24 strictly correlated electrons in a dome-shaped cloud

In continuous three-dimensional space, 24 electrons have a density ρ ∝ (1 − r²/4)^(3/2) for r < 2. Pairs at distance d repel with w = 1/d. V is the least mean repulsion of any plan, a joint distribution of the 24 positions with density ρ.

Bounds on V and on integrals are rounded outwards (lower ones down, upper ones up), and percentages come from the printed numbers unless stated otherwise. The tangent's constant term is rounded down.

For a closed-form bound, project each position stereographically to a unit vector X in four dimensions, with r = 1.1 on the equator. Then 1/d = cc′/|X − X′| for c² = 2.2/(1.21 + r²). By its tangent in |X − X′|² near 1.45², 1/|X − X′| is at least 0.7064 + 0.328 X·X′. The pair sums are squares of Σc and ΣcX less self-terms, and a mean square is at least the squared mean. With ∫ρc ≥ 22.50, ∫ρc² ≤ 21.69 and |∫ρcX| ≥ 1.11, this gives V ≥ ½[0.7064(22.50² − 21.69) + 0.328(1.11² − 21.69)] ≥ 167.

Upper bounds. The mean number N(r) within r is 1, 2, … at r = 0.469, 0.597, 0.690, 0.767, 0.833, 0.893, 0.948, 1.00, 1.05, 1.10, 1.14, 1.19, 1.23, 1.28, 1.32, 1.36, 1.41, 1.46, 1.51, 1.56, 1.62, 1.68, 1.77. Cut ρ into 2400 thin shells of equal weight, deal them into 100 equally likely configurations, optimize each one's angles and rotate it at random. Placing electrons at N(r) = t, 1 + t, 2 + t, … for 0 < t < 1 gives V ≤ 186.208, the zigzag t, 2 − t, 2 + t, 4 − t, 4 + t, … gives 186.133, and annealing the deal gives 186.078 (16 s).

Lower bounds. Suppose w ≥ g = u(r) + u(r′) + Σ_{l≤L} K_l(r, r′) P_l(cos θ) at all radii and mutual angles θ, where each kernel K_l is positive semidefinite. Summed over all pairs and self-pairs, its term is a sum of squared multipole moments, which average at least those of ρ (zero for l > 0). So V ≥ 23∫ρu + ½∬ρρK₀ − ½Σ∫ρK_l(r, r). A semidefinite program finds g in 22 radial splines, and interval arithmetic checks it everywhere, lowering it slightly where needed. Gaps to the best plan are relative to its repulsion:
L | unknowns | V ≥ | gap | time | g at r = r′ = 1.2
0 | 253 | 125.988 | 32% | 4 s | 0.417
1 | 506 | 168.285 | 9.6% | 6 s | 0.589 + 0.281 cos θ
2 | 759 | 178.418 | 4.1% | 8 s | 0.645 + 0.363 cos θ + 0.135 P₂
3 | 1012 | 183.628 | 1.3% | 8 s | 0.685 + 0.436 cos θ + 0.225 P₂ + 0.095 P₃
4 | 1265 | 185.237 | 0.45% | 10 s | 0.704 + 0.473 cos θ + 0.278 P₂ + 0.138 P₃ + 0.046 P₄
6 | 1771 | 185.922 | 0.084% | 17 s | 0.724 + 0.516 cos θ + 0.337 P₂ + 0.197 P₃ + 0.098 P₄ + 0.038 P₅ + 0.008 P₆
8 | 2277 | 185.924 | 0.083% | 26 s | 0.724 + 0.516 cos θ + 0.338 P₂ + 0.197 P₃ + 0.098 P₄ + 0.038 P₅ + 0.008 P₆
Terms of g under 0.0005 in size are left out.

So 185.924 ≤ V ≤ 186.078. What follows is uncertified. In the best plan, multipole fluctuations account for 4% of the unrounded gap (l = 2), 4% (l = 3), 10% (l = 4), 2% (l = 5) and 3% (l = 6). The rest is any other l, w − g on the plan's pairs, and discretization.

The bound's derivative approximates the Kantorovich potential v = δV/δρ; a trap −v would balance the repulsion. The last three columns are averages over the best plan, for an electron at r and for the count within r:
r | N(r) | ρ | v − v(1.9) | r² × outward force | distance to nearest neighbour | count's variance
0.27 | 0.20 | 2.4 | 9.85 | 0.18 | 0.81 | 0.2
0.39 | 0.58 | 2.3 | 9.48 | 0.54 | 0.84 | 0.2
0.7 | 3.12 | 2.0 | 8.00 | 2.88 | 0.84 | 1.6
0.87 | 5.60 | 1.8 | 6.92 | 5.13 | 0.87 | 0.5
1 | 8.00 | 1.6 | 6.01 | 7.23 | 0.86 | 2.2
1.1 | 10.07 | 1.4 | 5.27 | 8.98 | 0.89 | 3.8
1.2 | 12.28 | 1.2 | 4.53 | 10.65 | 0.90 | 1.1
1.4 | 16.78 | 0.89 | 3.08 | 13.77 | 0.97 | 1.8
1.5 | 18.88 | 0.70 | 2.39 | 15.12 | 0.99 | 1.0
1.6 | 20.73 | 0.53 | 1.74 | 16.28 | 1.0 | 0.9
1.8 | 23.28 | 0.20 | 0.545 | 18.13 | 1.1 | 0.6
1.9 | 23.86 | 0.074 | 0 | 18.84 | 1.1 | 0.1

How closely the rounded series for g follow w at r = r′ = 1.2 (rounded and not yet lowered, they can slightly exceed it):
θ | w | L = 1 | L = 2 | L = 4 | L = 8
15° | 3.192 | 0.860 | 1.117 | 1.553 | 1.776
30° | 1.610 | 0.832 | 1.044 | 1.333 | 1.437
45° | 1.089 | 0.788 | 0.935 | 1.065 | 1.083
60° | 0.833 | 0.730 | 0.810 | 0.832 | 0.831
75° | 0.684 | 0.662 | 0.685 | 0.674 | 0.682
90° | 0.589 | 0.589 | 0.578 | 0.582 | 0.589
105° | 0.525 | 0.516 | 0.497 | 0.525 | 0.525
120° | 0.481 | 0.449 | 0.447 | 0.480 | 0.481
150° | 0.431 | 0.346 | 0.415 | 0.424 | 0.432
180° | 0.417 | 0.308 | 0.417 | 0.417 | 0.417

Each program's dual is a relaxed pair distribution. In any plan 24 + 2⟨Σ_{i<j} P_l(cos θ)⟩ is a mean square, but these distributions need to keep it nonnegative only for l ≤ L:
l | L = 1 | L = 2 | L = 4 | L = 8 | plan
1 | 0.2 | 0.03 | 0.1 | 0.1 | 0.1
2 | −248 | 1.4 | 0.1 | 0.2 | 0.2
3 | 58 | −255 | 3 | 0.7 | 1.1
4 | 222 | 207 | 5 | 9 | 9
5 | −18 | 19 | −113 | 3 | 2.8
6 | −134 | 187 | 160 | 1.5 | 3